Bose–Hubbard model on the triangular lattice at filling 3/2

Each site of the infinite triangular lattice holds any number of bosons, n = b†b. A site has 6 neighbours.
H = −Σ_⟨ij⟩ K_ij + Σ u_i, with K_ij = b_i†b_j + h.c. and u = 3n(n − 1).
Bound e, the lowest energy per site at mean density ⟨n⟩ = 3/2.

Bounds and percentage ranges are rounded outwards (lower ends down, upper ends up). Gaps and other percentages come from the printed numbers.

Anderson's bound writes H as a sum of overlapping cluster Hamiltonians h, each at least its lowest level. Single bonds need no chemical potential here. Each h conserves N = Σ n, so small N can be diagonalized (levels at or near the minimum are rounded down, to certified floors). For the tail of large N, h is bounded by a sum of one-site floors, since ±K_ij ≤ n_i + n_j.
A bond has h = −K₁₂ + (1/6)(u₁ + u₂). On |2, 1⟩, |3, 0⟩ (symmetrized) it is [−1, −√3; −√3, 3]. For N = 0…4 the lowest levels are 0, −1, −1.562, −1.6458, −1.247. For whole n the floor is 0.5n² − 1.5n ≥ n − 3 on each end, so h ≥ N − 6, which is at least −1 from N = 5 on. So e ≥ 3 × (−1.6458) ≥ −4.938.

For the star of bonds around a site, let h be 0.56u − 1.04n at the centre, plus the mean of 0.44u − 0.29n − 3K over its 6 neighbours. For N = 0…13 the lowest levels are 0, −1.865, −2.869, −3.645, −4.276, −4.793, −5.212, −5.54, −5.782, −5.942, −6.0197, −6.018, −5.937, −5.779, and none is below −5.544 from there to N = 20. For whole n the floor is 1.68n² − 5.72n ≥ 0.7n − 6.12 on the centre and 0.22n² − (461/600)n ≥ 0.7n − 2.425 on each of 6 tips, so h ≥ 0.7N − 20.67, which is at least −5.97 from N = 21 on. The stars add up to H with u replaced by u − 1.33n, so e ≥ 1.995 − 6.0197 ≥ −4.025.

Trial states bound e from above. The best Gutzwiller product of one-site states that was found has probabilities P(0), P(1), … ≈ 0.104, 0.421, 0.360, 0.102, 0.012, 0.001, <0.001, … with |⟨b⟩| = 1.17. From its unrounded amplitudes, on-site energy 4.484 and hopping −8.2059 give e ≤ −3.721. Products of clusters of 2 sites, holding 1/6 of the bonds, give −3.733. Those of 3 sites, holding 1/3 of the bonds, give −3.748. Those of 4 sites, holding 5/12 of the bonds, give −3.756.

In the table, a cluster's bonds first have equal weights within a class, each with its share of its ends. Then each u, n and bond gets its own weight. The chemical potential is optimized for every entry. Sectors up to the listed N are certified one by one, on symmetric states, which hold the lowest level by Perron–Frobenius. A star's rim is the bonds among its tips. Gaps from the reweighted bounds to −3.756 are relative to T = 8.21, the size of the hopping energy in the cluster product.
clusters | sites | N ≤ | states in the largest sector | e ≥ (equal) | e ≥ (reweighted) | gap | seconds
bonds | 2 | 24 | 13 | −4.938 | −4.938 | 14% | 0.07
triangles | 3 | 8 | 10 | −4.410 | −4.410 | 8.0% | 0.04
two triangles on one bond | 4 | 10 | 91 | −4.294 | −4.284 | 6.4% | 0.2
stars | 7 | 21 | 1844 | −4.030 | −4.024 | 3.3% | 1
stars with their rims | 7 | 21 | 25699 | −4.057 | −4.024 | 3.3% | 8

Once averaged over the lattice's symmetries, a state has the same ⟨n⟩, ⟨u⟩ and ⟨K⟩ throughout each class, and reweighting exploits that. The optimum of the equally weighted stars with their rims has these uncertified averages:
part | averages | its best share of the class's u or K
α: 1 site of degree 6 | ⟨n⟩ = 1.50, ⟨u⟩ = 4.343 | 0.55
β: 6 sites of degree 3 | ⟨n⟩ = 1.50, ⟨u⟩ = 4.260 | 0.45
6 bonds α–β | ⟨K⟩ = 2.77 | 0.98
6 bonds β–β | ⟨K⟩ = 2.79 | 0.02
After reweighting, ⟨u⟩ = 4.307 on sites and ⟨K⟩ = 2.78 on bonds. Leaving the weights of n, of u or of the bonds unoptimized gives −4.036, −4.056 or −4.056. With all weights free, also making equivalent sites agree on every P(n) up to n = 5 adds nothing visible. At the reweighted optimum (−4.024) the 7-site cluster has N = 10 and 11 with weights 0.50 and 0.50, and P(n) ≈ 0.094, 0.427, 0.375, 0.095, 0.009, <0.001, … on a site of degree 6, against 0.102, 0.422, 0.362, 0.101, 0.012, 0.001, <0.001, … in the cluster product. Thus −4.024 ≤ e ≤ −3.756, and the Gutzwiller bound is too high by 0.42% to 3.7% of T.

With the hopping scaled by s, using reweighted stars:
s | e ≥ | Gutzwiller e ≤ | its largest |⟨b⟩|
1/4 | 1.724 | 1.863 | 0.99
1/2 | −0.023 | 0.195 | 1.10
3/4 | −1.974 | −1.707 | 1.15
5/4 | −6.130 | −5.799 | 1.18
3/2 | −8.270 | −7.917 | 1.19
2 | −12.613 | −12.225 | 1.20
As e is concave in s, the true hopping energy at s = 1 is at least (−12.613 + 3.756)/1 = −8.857 and at most (−3.756 + 0.023)/0.5 = −7.466.